Ground-state bootstrap of a double well coupled to two harmonic modes

On the whole of ℝ³, with ħ = 1, H = ½(p_x² + p_y² + p_z²) + V and
  V = 0.25(x² − 1)² + 3(y − x)² + z² + x²z².
Bound the ground energy E₀ on both sides.

Bounds, including derived ones, are rounded outwards (lower ones down, upper ones up). Widths and growth factors come from the printed numbers, and keep two significant digits.

Expanded, V = 0.25x⁴ + x²z² + 2.5x² − 6xy + 3y² + z² + 0.25. The ground state is invariant under z → −z and (x, y) → (−x, −y). The partial derivatives of V are
  V_x = x³ + 2xz² + 5x − 6y
  V_y = −6x + 6y
  V_z = 2x²z + 2z
Stationarity, ⟨[H, O]⟩ = 0, gives
  O = xp_x: ⟨p_x²⟩ = ⟨x⁴⟩ + 2⟨x²z²⟩ + 5⟨x²⟩ − 6⟨xy⟩
  O = yp_y: ⟨p_y²⟩ = −6⟨xy⟩ + 6⟨y²⟩
  O = zp_z: ⟨p_z²⟩ = 2⟨x²z²⟩ + 2⟨z²⟩
  O = xp_y − yp_x: −⟨x³y⟩ − 2⟨xyz²⟩ − 6⟨x²⟩ + ⟨xy⟩ + 6⟨y²⟩ = 0
So E₀ = ⟨ε⟩, with ε = 0.75x⁴ + 3x²z² + 5x² − 12xy + 6y² + 2z² + 0.25.

Every state has ⟨O†O⟩ ≥ 0, and the ground state also has ⟨O†[H, O]⟩ ≥ 0, as O cannot lower its energy. For O = ∂_x + W, with a polynomial W, these are ⟨P⟩ ≥ 0 and ⟨N⟩ ≥ 0, where
  P = xV_x + W² − W_x, N = ½V_xx − 2WV_x + 0.5|∇W|², and likewise in the other variables.

From below:
  O = ∂_x + 1.9x − 1.6y: P₁ = x⁴ + 2x²z² + 8.61x² − 12.08xy + 2.56y² − 1.9
  O = ∂_y − 1.6x + 1.8y: P₂ = 2.56x² − 11.76xy + 9.24y² − 1.8
  O = ∂_z + 1.4z: P₃ = 2x²z² + 3.96z² − 1.4
  ε − 0.5P₁ − 0.5P₂ − 0.5P₃ = 0.25x⁴ + x²z² − 0.585x² − 0.08xy + 0.1y² + 0.02z² + 2.8
This equals 2.42 + 0.02z² + x²z² + Σ vᵀGv, where the positive pivots of G's Gaussian elimination show that it is a sum of squares:
  v = (x², 1), G = [0.25, −0.3025; −0.3025, 0.38], pivots ≈ 0.25, 0.014
  v = (y, x), G = [0.1, −0.04; −0.04, 0.02], pivots ≈ 0.10, 0.0040
Hence E₀ ≥ 2.42.

Give weight 1 to x and z and weight 2 to y and each momentum. Both conditions, for all O up to a total weight, and stationarity, for products of two such O, form a semidefinite program in the moments. Its least and greatest ⟨H⟩ bound E₀, and its duals are checked exactly. The width between the bounds is relative to the zero-point energy, E₀ − min V ≈ 2.90.

constraints | free moments | lower | upper | width | seconds
⟨V⟩ with position moments only | 7 | 0 | none | — | 0.04
weight 2, without ⟨O†[H, O]⟩ ≥ 0 | 7 | 2.50 | none | — | 0.05
weight 2 (10 operators) | 7 | 2.50 | 3.39 | 0.31 | 0.08
weight 3 (22 operators) | 21 | 2.8954 | 2.950 | 0.019 | 0.2
weight 4 (49 operators) | 39 | 2.901638 | 2.90232 | 2.4×10⁻⁴ | 0.5
weight 5 (91 operators) | 84 | 2.90169918 | 2.9017078 | 3.0×10⁻⁶ | 4
weight 6 (168 operators) | 134 | 2.90169981 | 2.90169982 | 3.4×10⁻⁹ | 28

Trial states give E₀ ≤ 3.405 (Hartree product) and E₀ ≤ 2.90169982 (24 oscillator states a variable). The bootstrap's upper bound passes the first at weight 2.

With constraints left out at weight 4, each bound's distance from the opposite end of the best interval, [2.90169981, 2.90169982], grows by the factor in brackets:

restriction | lower | upper
momenta appear in no product | 2.887 (×240) | 3.14 (×380)
no product of two momenta | 2.90083 (×14) | 2.9040 (×3.7)
⟨O†O⟩ only without momenta | 2.07 (×13000) | 2.953 (×83)
⟨O†O⟩ only to weight 3 | 2.9003 (×23) | 2.9093 (×12)
no O of weight 4 acts on x | 2.8977 (×65) | 2.921 (×31)

The same constraints bound other means. The further columns are uncertified.

mean of | certified at weight 4 | a loose optimum at weight 2, without ⟨O†[H, O]⟩ ≥ 0 | Hartree product state
x² | [0.4689, 0.4710] | 1.114 | 0.20
y² | [0.5122, 0.5142] | 1.13 | 0.20
z² | [0.29915, 0.29958] | 0.35 | 0.32
xy | [0.3479, 0.3500] | 0.98 | 0 within 10⁻⁴
y²z² | [0.14105, 0.14164] | not fixed | 0.066
x²z² | [0.12285, 0.12353] | 0 within 10⁻⁴ | 0.065
x⁴ | [0.5884, 0.5907] | 1.240 | 0.12
p_x² | [1.09172, 1.09230] | 0.94 | 1.25

The loose optimum has ⟨x⁴⟩/⟨x²⟩² = 1.00, as if |x| took a single value, while the true ratio is in [2.652, 2.687]. The variance of x is at least 0.468, so the dipole sum rule makes its polarizability at least 4 × 0.468² ≥ 0.876. The harmonic approximation min V + ½Σω, with min V ≈ 0 and ω ≈ 0.96, 2, 3.62, gives 3.29, which is provably too high.